# Aronszajn's intermediate Hamiltonians, which keep a few squares of a positive perturbation: 4 electrons in 5 orbitals of diazomethane

Diazomethane (CH₂N₂, SMILES C=[N+]=[N-], with its heavy atoms numbered from the left). Bond lengths in Å: N2–N3 1.13; C–H5 1.07. We keep 4 electrons in 5 localized RHF/6-31G* orbitals, and freeze the other 18. Filled in the mean field: 1 = σ(C–H5), 2 = π(N2–N3). Empty: 3 = σ*(C–H5), 4 = outer σ(C–H5), 5 = outer p(N3). Outer orbitals lie beyond the valence shells. The exchange integrals (pq|pq) listed below are rounded up, to keep the repulsion positive.

H = Σ h_pq E_pq + ½ Σ (pq|rs) (E_pq E_rs − δ_qr E_ps), where E_pq = a†_p↑ a_q↑ + a†_p↓ a_q↓. It is defined by these rounded integrals, in units of 10 millihartree, with h_pq = h_qp and (pq|rs) = (qp|rs) = (rs|pq). Any others are zero.
h11 = −186, h22 = −153, h33 = −92, h44 = −51, h55 = −33, h13 = −6, h14 = 18, h25 = 15, h34 = 12
(11|11) = 70, (11|22) = 22, (11|33) = 65, (11|44) = 54, (11|55) = 18, (22|22) = 58, (22|33) = 22, (22|44) = 20, (22|55) = 50, (33|33) = 65, (33|44) = 52, (33|55) = 18, (44|44) = 47, (44|55) = 17, (55|55) = 48
(13|13) = 16, (14|14) = 11, (25|25) = 10, (34|34) = 6
(11|13) = 1, (11|14) = −17, (11|25) = −2, (11|34) = 5, (22|13) = 3, (22|14) = −1, (22|25) = −12, (22|34) = 1, (33|13) = −1, (33|14) = −14, (33|25) = −2, (33|34) = 5, (44|13) = −4, (44|14) = −11, (44|25) = −1, (44|34) = 4, (55|13) = 2, (55|25) = −9, (55|34) = 1
(13|14) = 1, (13|25) = −1, (13|34) = −4, (14|34) = −4

Proved bounds are rounded outwards, and the gaps between them come from the printed numbers. Means, estimates and other approximate numbers below are rounded one at a time, so a list of them can miss its exact total in the last digit, and one that shows as zero may just be small.

Let E be the lowest energy of 4 electrons in a singlet. The plan is to write H = B + V, where B's spectrum is known and V is positive, and then to keep just enough of V. We use the whole space to decide what to keep. But the proof needs V's action on only a few states, so it also works when there are infinitely many, provided that B has only finitely many levels, and no continuum, below E. Write n1 = E_11, T12 = E_12 + E_21 and so on.

## A trial state

H is small enough to diagonalize numerically, so we use the ground state and its energy to choose a short trial state, allowing up to nine configurations and 30 determinants in all. For an upper bound, mix these configurations, where |↑2↓00⟩ means a†_1↑ a†_2↑ a†_2↓ a†_3↓ acting on the vacuum, and so on:
φ1 = |22000⟩
φ2 = |02200⟩
φ3 = |20002⟩
φ4 = |02020⟩
φ5 = |↑2↓00⟩ − |↓2↑00⟩
φ6 = |↑20↓0⟩ − |↓20↑0⟩
φ7 = |02↑↓0⟩ − |02↓↑0⟩
φ8 = |2↑00↓⟩ − |2↓00↑⟩
The determinant |22000⟩ has the energy −2·186 − 2·153 + 70 + 58 + 4·22 = −462. By the Slater–Condon rules, the lower triangle of ⟨φi|H + 462|φj⟩ is
φ1: 0
φ2: 16, 183
φ3: 10, 0, 214
φ4: 11, 6, 0, 239
φ5: 2, −2, 0, −8, 210
φ6: −2, −8, 0, 10, 40, 252
φ7: 2, 38, 0, 36, −4, −16, 426
φ8: −2, 0, 4, 0, −4, 0, 0, 228
Take ψ = 200 φ1 − 17 φ2 − 9 φ3 − 9 φ4 − 3 φ5 + 2 φ6 + φ7 + 2 φ8. Then ⟨ψ|H + 462|ψ⟩ = −96556 and ⟨ψ|ψ⟩ = 40487, so E ≤ −462 − 96556/40487 ≤ −464.38.

## Choosing the solvable part

Taking V to be the whole repulsion would leave a lowest energy of about −688, which is far too low. So put only the repulsion of the density's fluctuation into V. That is ½ Σ (pq|rs) δE_pq δE_rs, with each δE measured from its mean in φ1, and an exact Cholesky factorization shows that it is a sum of squares. What it leaves of H is
−344 − 50.5 n1 − 27 n2 + 38.5 n3 + 65 n4 + 74 n5 + 4 T13 − 2 T14 − 2.5 T25 + 19 T34
Squaring a_p ± a_q and its adjoint bounds each ±T_pq by n_p + n_q, by 4 − n_p − n_q, and so by 2. Use the first if φ1 has fewer than two electrons in p and q, the second if it has more, and otherwise 2. Putting those squares into V too leaves
B = −361 − 50.5 n1 − 27 n2 + 19.5 n3 + 46 n4 + 74 n5

From here on, measure energies from −462, so that the upper bound from ψ is −2.38. With the occupations written in a row, the lowest of B's 50 singlet levels are
−54 for 22000, −7.5 for 21100, 16 for 12100, 19 for 21010, 39 for 20200
Each square that we keep will have rank one, so adding it to B can lift only one level past a given energy. So a tight bound needs a square for each level of B below E. If no level lies between E and the energy of ψ, that is two squares.

## Keeping one square

Since V = H − B is positive, the Cauchy–Schwarz inequality gives V ≥ V|ψ⟩⟨ψ|V/⟨ψ|V|ψ⟩. More generally, for several states u,
V ≥ Σ V|u_j⟩ (S⁻¹)_jk ⟨u_k|V, with S_jk = ⟨u_j|V|u_k⟩,
because the difference is (1 − R)† V (1 − R), for R = Σ |u_j⟩ (S⁻¹)_jk ⟨u_k|V. Call B plus the right-hand side H′. It acts on each u just as H does, so it is best to start with a good trial state.
For the normalized ψ, V has a mean of about 49.7, and Vψ has a length of about 52.8, with 94% of its weight on 22000, 2.1% on 02200 and 1.8% on 20002, leaving out any smaller parts.

The lowest levels of H′ are now about −7.50, −2.43 and 16.00. In its lowest state, the part of V that has been left out has a mean of about 102.50.

## The second square

Let w be the lowest state of H′, normalized, and V′ the part of V that is left out. Adding a state χ to the u raises the energy of w by ⟨χ|V′|w⟩²/⟨χ|V′|χ⟩, but the lowest level can't rise past the present second one. For each new square, we evaluate that formula for every configuration of up to six determinants that the u don't already span. The leading candidates are those in the top three, either by that formula or by their weight in w. Here are the leading candidates out of 50 configurations, with computed values.

|22000⟩: weight 0.000 in w, raises its energy by 0.00, new lowest level −7.50
|2↑↓00⟩ − |2↓↑00⟩: weight 1.000 in w, raises its energy by 102.50, new lowest level −2.43
|2↑0↓0⟩ − |2↓0↑0⟩: weight 0.000 in w, raises its energy by 4.94, new lowest level −6.49
|↑↓↑↓0⟩ − |↑↓↓↑0⟩ − |↓↑↑↓0⟩ + |↓↑↓↑0⟩: weight 0.000 in w, raises its energy by 1.37, new lowest level −6.94

Take χ1 = |2↑↓00⟩ − |2↓↑00⟩. For the normalized χ1, V has a mean of about 102.5, and Vχ1 has a length of about 107.4, with 91% of its weight on 21100, 4.2% on 21010 and 2.7% on 11110, leaving out any smaller parts.

The lowest levels of H′ are now about −2.43, 16.00 and 17.45. In its lowest state, the part of V that has been left out has a mean of about 0.04.
The lowest level is now within about 12% of the upper bound, which is our rule for stopping.

## Proving the bound

Completing squares in two different orders shows that the number of levels of H′ below L is the number of levels of B below L, less the number of negative eigenvalues of the Weinstein–Aronszajn matrix
W_jk = S_jk + ⟨u_j|V (B − L)⁻¹ V|u_k⟩.
Take L = −2.43, which has two levels of B below it. With the states as written, and not normalized, the lower triangle of W is about
ψ: −69.1
χ1: 0, −3884
Gaussian elimination in exact arithmetic, on the unrounded matrix, gives pivots of about −69 and −3884, of which two are negative. So H′ has no level below L, and E ≥ −462 − 2.43 = −464.43.

## Result

So −464.43 ≤ E ≤ −464.38 is proved for this Hamiltonian. The window is 0.05 wide (about 0.50 millihartree), against the 2.38 by which the upper bound lies below the mean-field determinant. Diagonalizing in floating point gives E ≈ −464.41, which isn't part of the proof.

# The same method for one C–N σ bond and one N–H σ bond of methylhydrazine with its N2–H7 bond stretched to 2.35 Å

Methylhydrazine (CH₆N₂, SMILES CNN, with its heavy atoms numbered from the left), with its N2–H7 bond stretched from 1.02 to 2.35 Å. Bond lengths in Å: C–N2 1.45. We keep 4 electrons in 4 localized RHF/cc-pVDZ orbitals, and freeze the other 22. Filled in the mean field: 1 = σ(C–N2), 2 = σ(N2–H7). Empty: 3 = σ*(N2–H7), 4 = σ*(C–N2). The exchange integrals (pq|pq) listed below are rounded up, to keep the repulsion positive.

H = Σ h_pq E_pq + ½ Σ (pq|rs) (E_pq E_rs − δ_qr E_ps), where E_pq = a†_p↑ a_q↑ + a†_p↓ a_q↓. It is defined by these rounded integrals, in units of 5 millihartree, with h_pq = h_qp and (pq|rs) = (qp|rs) = (rs|pq). Any others are zero.
h11 = −471, h22 = −284, h33 = −286, h44 = −248, h12 = −2, h13 = −4, h14 = 38, h23 = −62, h24 = 6, h34 = 8
(11|11) = 156, (11|22) = 70, (11|33) = 86, (11|44) = 134, (22|22) = 82, (22|33) = 85, (22|44) = 64, (33|33) = 97, (33|44) = 79, (44|44) = 129
(12|12) = 5, (13|13) = 6, (14|14) = 33, (23|23) = 36, (24|24) = 3, (34|34) = 5
(11|12) = −3, (11|13) = −1, (11|14) = −15, (11|23) = 34, (11|24) = −5, (11|34) = 3, (22|12) = 4, (22|13) = 3, (22|14) = −13, (22|23) = −1, (22|24) = 1, (22|34) = −1, (33|12) = 3, (33|13) = 2, (33|14) = −20, (33|23) = 11, (33|24) = 1, (33|34) = 1, (44|12) = −4, (44|13) = −1, (44|14) = −4, (44|23) = 30, (44|24) = −5, (44|34) = 3
(12|13) = 5, (12|14) = −3, (12|24) = −2, (12|34) = −4, (13|14) = −1, (13|23) = 1, (13|24) = −3, (13|34) = −4, (14|23) = −12, (14|24) = −2, (14|34) = −1, (23|24) = −2, (23|34) = 3, (24|34) = 2

Let E be the lowest energy of 4 electrons in a singlet.

## A trial state

H is small enough to diagonalize numerically, so we use the ground state and its energy to choose a short trial state, allowing up to nine configurations and 30 determinants in all. For an upper bound, mix these configurations, where |20↑↓⟩ means a†_1↑ a†_1↓ a†_3↑ a†_4↓ acting on the vacuum, and so on:
φ1 = |2200⟩
φ2 = |2020⟩
φ3 = |0202⟩
φ4 = |↑↓↑↓⟩ − |↑↓↓↑⟩ − |↓↑↑↓⟩ + |↓↑↓↑⟩
φ5 = |20↑↓⟩ − |20↓↑⟩
φ6 = |0022⟩
φ7 = |2↑↓0⟩ − |2↓↑0⟩
φ8 = |↑02↓⟩ − |↓02↑⟩
φ9 = |↑20↓⟩ − |↓20↑⟩
The determinant |2200⟩ has the energy −2·471 − 2·284 + 156 + 82 + 4·70 − 2·5 = −1002. By the Slater–Condon rules, the lower triangle of ⟨φi|H + 1002|φj⟩ is
φ1: 0
φ2: 36, 73
φ3: 33, 0, 399
φ4: 30, 8, 8, 808
φ5: −4, 32, 0, −22, 334
φ6: 0, 33, 36, 30, 2, 466
φ7: 0, 24, 0, 20, 6, 0, 136
φ8: 0, −26, 0, −28, 4, −4, −42, 588
φ9: −2, 0, 20, 14, 0, 0, −40, 72, 448
Take ψ = 200 φ1 − 87 φ2 − 16 φ3 − 6 φ4 + 9 φ5 + 7 φ6 + 12 φ7 − 3 φ8 + 3 φ9. Then ⟨ψ|H + 1002|ψ⟩ = −948509 and ⟨ψ|ψ⟩ = 48504, so E ≤ −1002 − 948509/48504 ≤ −1021.55.

## Choosing the solvable part

Taking V to be the whole repulsion would leave a lowest energy of about −1650, which is far too low. So put only the repulsion of the density's fluctuation into V. That is ½ Σ (pq|rs) δE_pq δE_rs, with each δE measured from its mean in φ1, and an exact Cholesky factorization shows that it is a sum of squares. What it leaves of H is
−756 − 119 n1 − 43 n2 − 16 n3 + 63 n4 − 5.5 T14 − 4.5 T23 + 11.5 T34
Squaring a_p ± a_q and its adjoint bounds each ±T_pq by n_p + n_q, by 4 − n_p − n_q, and so by 2. Use the first if φ1 has fewer than two electrons in p and q, the second if it has more, and otherwise 2. Putting those squares into V too leaves
B = −776 − 119 n1 − 43 n2 − 27.5 n3 + 51.5 n4

From here on, measure energies from −1002, so that the upper bound from ψ is −19.55. With the occupations written in a row, the lowest of B's 20 singlet levels are
−98 for 2200, −82.5 for 2110, −67 for 2020, −6.5 for 1210, −3.5 for 2101, 9 for 1120
Each square that we keep will have rank one, so adding it to B can lift only one level past a given energy. So a tight bound needs a square for each level of B below E. If no level lies between E and the energy of ψ, that is three squares.

## Keeping one square

For the normalized ψ, V has a mean of about 70.3, and Vψ has a length of about 78.0, with 84% of its weight on 2200, 6.5% on 0202, 5.8% on 2020 and 1.7% on 0022, leaving out any smaller parts.

The lowest levels of H′ are now about −82.59, −70.16 and −20.48. In its lowest state, the part of V that has been left out has a mean of about 149.38.

## The second square

Here are the leading candidates out of 20 configurations, with computed values.

|2200⟩: weight 0.008 in w, raises its energy by 2.77, new lowest level −82.38
|2↑↓0⟩ − |2↓↑0⟩: weight 0.991 in w, raises its energy by 148.85, new lowest level −70.49
|2020⟩: weight 0.001 in w, raises its energy by 0.72, new lowest level −82.54
|0↑↓2⟩ − |0↓↑2⟩: weight 0.000 in w, raises its energy by 5.29, new lowest level −79.38

Take χ1 = |2↑↓0⟩ − |2↓↑0⟩. For the normalized χ1, V has a mean of about 150.5, and Vχ1 has a length of about 158.7, with 90% of its weight on 2110, 4.3% on 0112, 1.8% on 1021 and 1.6% on 1201, leaving out any smaller parts.

The lowest levels of H′ are now about −70.49, −20.49 and −6.15. In its lowest state, the part of V that has been left out has a mean of about 154.53.

## The third square

|2200⟩: weight 0.163 in w, raises its energy by 144.99, new lowest level −20.49
|2020⟩: weight 0.824 in w, raises its energy by 154.32, new lowest level −20.49
|0202⟩: weight 0.000 in w, raises its energy by 0.52, new lowest level −70.15
|0022⟩: weight 0.000 in w, raises its energy by 5.35, new lowest level −67.15

Take χ2 = |2020⟩. For the normalized χ2, V has a mean of about 140.0, and Vχ2 has a length of about 153.8, with 83% of its weight on 2020, 5.5% on 2200, 4.6% on 0022 and 2.2% on 2011, leaving out any smaller parts.

The lowest levels of H′ are now about −20.49, −6.16 and −4.56. In its lowest state, the part of V that has been left out has a mean of about 3.74.
The lowest level is now within about 12% of the upper bound, which is our rule for stopping.

## Proving the bound

Take L = −20.5, which has three levels of B below it. With the states as written, and not normalized, the lower triangle of W is about
ψ: −986
χ1: 400, −398
χ2: 365, −92.9, −275
Gaussian elimination in exact arithmetic, on the unrounded matrix, gives pivots of about −986, −236 and −127, of which three are negative. So H′ has no level below L, and E ≥ −1002 − 20.5 = −1022.5.

## Result

So −1022.50 ≤ E ≤ −1021.55 is proved for this Hamiltonian. The window is 0.95 wide (about 4.8 millihartree), against the 19.55 by which the upper bound lies below the mean-field determinant. Diagonalizing in floating point gives E ≈ −1021.82, which isn't part of the proof.

# The same method for one C–H σ bond and one C–S σ bond of dimethyl sulfone with its S–C3 bond stretched to 4.40 Å

Dimethyl sulfone (C₂H₆O₂S, SMILES CS(C)(=O)=O, with its heavy atoms numbered from the left), with its S–C3 bond stretched from 1.81 to 4.40 Å. Bond lengths in Å: C3–H10 1.08. We keep 4 electrons in 4 localized RHF/6-31G orbitals, and freeze the other 46. Filled in the mean field: 1 = σ(C3–H10), 2 = σ(S–C3). Empty: 3 = σ*(S–C3), 4 = σ*(C3–H10). The exchange integrals (pq|pq) listed below are rounded up, to keep the repulsion positive.

H = Σ h_pq E_pq + ½ Σ (pq|rs) (E_pq E_rs − δ_qr E_ps), where E_pq = a†_p↑ a_q↑ + a†_p↓ a_q↓. It is defined by these rounded integrals, in millihartree, with h_pq = h_qp and (pq|rs) = (qp|rs) = (rs|pq). Any others are zero.
h11 = −1804, h22 = −1489, h33 = −1216, h44 = −907, h12 = 2, h13 = 7, h14 = −40, h23 = 59, h24 = −16, h34 = 55
(11|11) = 695, (11|22) = 171, (11|33) = 366, (11|44) = 637, (22|22) = 512, (22|33) = 265, (22|44) = 167, (33|33) = 375, (33|44) = 351, (44|44) = 636
(12|12) = 5, (13|13) = 29, (14|14) = 158, (23|23) = 79, (24|24) = 4, (34|34) = 20
(11|12) = −6, (11|13) = 6, (11|14) = 6, (11|23) = −93, (11|24) = 18, (11|34) = 9, (22|12) = 5, (22|13) = −7, (22|14) = 18, (22|23) = 116, (22|24) = −11, (22|34) = −9, (33|12) = 5, (33|13) = −6, (33|14) = 80, (33|23) = −48, (33|24) = 2, (33|34) = 4, (44|12) = −7, (44|13) = 5, (44|14) = −26, (44|23) = −87, (44|24) = 17, (44|34) = 12
(12|13) = −11, (12|14) = 9, (12|23) = −1, (12|24) = 2, (12|34) = −8, (13|14) = −5, (13|23) = 2, (13|24) = −7, (13|34) = 20, (14|23) = −27, (14|24) = −5, (14|34) = 2, (23|24) = −6, (23|34) = −5, (24|34) = −6

Let E be the lowest energy of 4 electrons in a singlet.

## A trial state

H is small enough to diagonalize numerically, so we use the ground state and its energy to choose a short trial state, allowing up to nine configurations and 30 determinants in all. For an upper bound, mix these configurations, where |2↑↓0⟩ means a†_1↑ a†_1↓ a†_2↑ a†_3↓ acting on the vacuum, and so on:
φ1 = |2200⟩
φ2 = |0202⟩
φ3 = |2020⟩
φ4 = |↑↑↓↓⟩ − 2|↑↓↑↓⟩ + |↑↓↓↑⟩ + |↓↑↑↓⟩ − 2|↓↑↓↑⟩ + |↓↓↑↑⟩
φ5 = |2↑↓0⟩ − |2↓↑0⟩
φ6 = |0220⟩
φ7 = |02↑↓⟩ − |02↓↑⟩
φ8 = |20↑↓⟩ − |20↓↑⟩
φ9 = |0022⟩
The determinant |2200⟩ has the energy −2·1804 − 2·1489 + 695 + 512 + 4·171 − 2·5 = −4705. By the Slater–Condon rules, the lower triangle of ⟨φi|H + 4705|φj⟩ is
φ1: 0
φ2: 158, 1721
φ3: 79, 0, 1141
φ4: −162, −114, −114, 16128
φ5: 0, 0, −328, 372, 942
φ6: 29, 20, 5, 48, 22, 1084
φ7: −10, 110, 0, −18, −18, 94, 2536
φ8: −12, 0, 164, 6, 16, 0, 10, 3718
φ9: 0, 79, 158, −162, 0, 4, 12, 10, 2834
Take ψ = 200 φ1 − 18 φ2 − 15 φ3 + 2 φ4 − 6 φ5 − 5 φ6 + 2 φ7 + φ8 + φ9. Then ⟨ψ|H + 4705|ψ⟩ = −926425 and ⟨ψ|ψ⟩ = 40705, so E ≤ −4705 − 926425/40705 ≤ −4727.7.

## Choosing the solvable part

Taking V to be the whole repulsion would leave a lowest energy of about −6617, which is far too low. So put only the repulsion of the density's fluctuation into V. That is ½ Σ (pq|rs) δE_pq δE_rs, with each δE measured from its mean in φ1, and an exact Cholesky factorization shows that it is a sum of squares. What it leaves of H is
−3098 − 515.5 n1 − 423 n2 − 205.5 n3 + 292 n4 + 2 T12 + 4.5 T13 + 7 T14 + 79.5 T23 − 7 T24 + 52.5 T34
Squaring a_p ± a_q and its adjoint bounds each ±T_pq by n_p + n_q, by 4 − n_p − n_q, and so by 2. Use the first if φ1 has fewer than two electrons in p and q, the second if it has more, and otherwise 2. Putting those squares into V too leaves
B = −3302 − 513.5 n1 − 421 n2 − 258 n3 + 239.5 n4

From here on, measure energies from −4705, so that the upper bound from ψ is −22.7. With the occupations written in a row, the lowest of B's 20 singlet levels are
−466 for 2200, −303 for 2110, −210.5 for 1210, −140 for 2020, −47.5 for 1120, 45 for 0220, 194.5 for 2101, 287 for 1201
Each square that we keep will have rank one, so adding it to B can lift only one level past a given energy. So a tight bound needs a square for each level of B below E. If no level lies between E and the energy of ψ, that is five squares.

## Keeping one square

For the normalized ψ, V has a mean of about 427, and Vψ has a length of about 451, with 95% of its weight on 2200 and 4.5% on 0202, leaving out any smaller parts.

The lowest levels of H′ are now about −303.2, −210.5 and −140.3. In its lowest state, the part of V that has been left out has a mean of about 772.9.

## The second square

Here are the leading candidates out of 20 configurations, with computed values.

|2200⟩: weight 0.002 in w, raises its energy by 14.2, new lowest level −300.3
|2↑↓0⟩ − |2↓↑0⟩: weight 0.998 in w, raises its energy by 772.9, new lowest level −210.5
|2020⟩: weight 0.000 in w, raises its energy by 40.2, new lowest level −298.9
|0202⟩: weight 0.000 in w, raises its energy by 0.0, new lowest level −303.2
|0↑↓2⟩ − |0↓↑2⟩: weight 0.000 in w, raises its energy by 25.6, new lowest level −288.2

Take χ1 = |2↑↓0⟩ − |2↓↑0⟩. For the normalized χ1, V has a mean of about 774, and Vχ1 has a length of about 832, with 86% of its weight on 2110, 7.8% on 2020 and 3.6% on 0112, leaving out any smaller parts.

The lowest levels of H′ are now about −210.5, −157.0 and −49.0. In its lowest state, the part of V that has been left out has a mean of about 612.5.

## The third square

|2200⟩: weight 0.000 in w, raises its energy by 0.0, new lowest level −210.5
|2020⟩: weight 0.000 in w, raises its energy by 0.0, new lowest level −210.5
|↑2↓0⟩ − |↓2↑0⟩: weight 1.000 in w, raises its energy by 612.5, new lowest level −157.0
|↑↓20⟩ − |↓↑20⟩: weight 0.000 in w, raises its energy by 4.3, new lowest level −209.7
|02↑↓⟩ − |02↓↑⟩: weight 0.000 in w, raises its energy by 12.2, new lowest level −204.4

Take χ2 = |↑2↓0⟩ − |↓2↑0⟩. For the normalized χ2, V has a mean of about 613, and Vχ2 has a length of about 625, with 96% of its weight on 1210 and 2.3% on 0211, leaving out any smaller parts.

The lowest levels of H′ are now about −157.0, −50.7 and −22.0. In its lowest state, the part of V that has been left out has a mean of about 1069.2.

## The fourth square

|2200⟩: weight 0.006 in w, raises its energy by 519.3, new lowest level −51.1
|2↑0↓⟩ − |2↓0↑⟩: weight 0.000 in w, raises its energy by 0.0, new lowest level −157.0
|2020⟩: weight 0.872 in w, raises its energy by 1068.9, new lowest level −50.7
|0022⟩: weight 0.000 in w, raises its energy by 15.5, new lowest level −149.3

Take χ3 = |2020⟩. For the normalized χ3, V has a mean of about 1281, and Vχ3 has a length of about 1328, with 93% of its weight on 2020 and 3.0% on 2110, leaving out any smaller parts.

The lowest levels of H′ are now about −50.7, −22.1 and 44.3. In its lowest state, the part of V that has been left out has a mean of about 680.5.

## The fifth square

|2200⟩: weight 0.049 in w, raises its energy by 1.7, new lowest level −50.1
|↑↓20⟩ − |↓↑20⟩: weight 0.935 in w, raises its energy by 680.4, new lowest level −23.5
|↑↓↑↓⟩ − |↑↓↓↑⟩ − |↓↑↑↓⟩ + |↓↑↓↑⟩: weight 0.000 in w, raises its energy by 12.2, new lowest level −45.9
|0202⟩: weight 0.000 in w, raises its energy by 0.0, new lowest level −50.7
|0↑2↓⟩ − |0↓2↑⟩: weight 0.000 in w, raises its energy by 16.2, new lowest level −43.3

Take χ4 = |↑↓20⟩ − |↓↑20⟩. For the normalized χ4, V has a mean of about 733, and Vχ4 has a length of about 751, with 95% of its weight on 1120 and 2.6% on 0121, leaving out any smaller parts.

The lowest levels of H′ are now about −23.5, 44.3 and 180.2. In its lowest state, the part of V that has been left out has a mean of about 1.4.
The lowest level is now within about 12% of the upper bound, which is our rule for stopping.

## Proving the bound

Take L = −23.6, which has five levels of B below it. With the states as written, and not normalized, the lower triangle of W is about
ψ: −75762
χ1: 1627, −3534
χ2: −4741, −15.6, −2995
χ3: −5129, 4168, −9.84, −12930
χ4: 55299, 123, 3696, −315, −43375
Gaussian elimination in exact arithmetic, on the unrounded matrix, gives pivots of about −75762, −3499, −2694, −7865 and −1695, of which five are negative. So H′ has no level below L, and E ≥ −4705 − 23.6 = −4728.6.

## Result

So −4728.6 ≤ E ≤ −4727.7 is proved for this Hamiltonian. The window is 0.9 millihartree wide, against the 22.7 by which the upper bound lies below the mean-field determinant. Diagonalizing in floating point gives E ≈ −4728.1, which isn't part of the proof.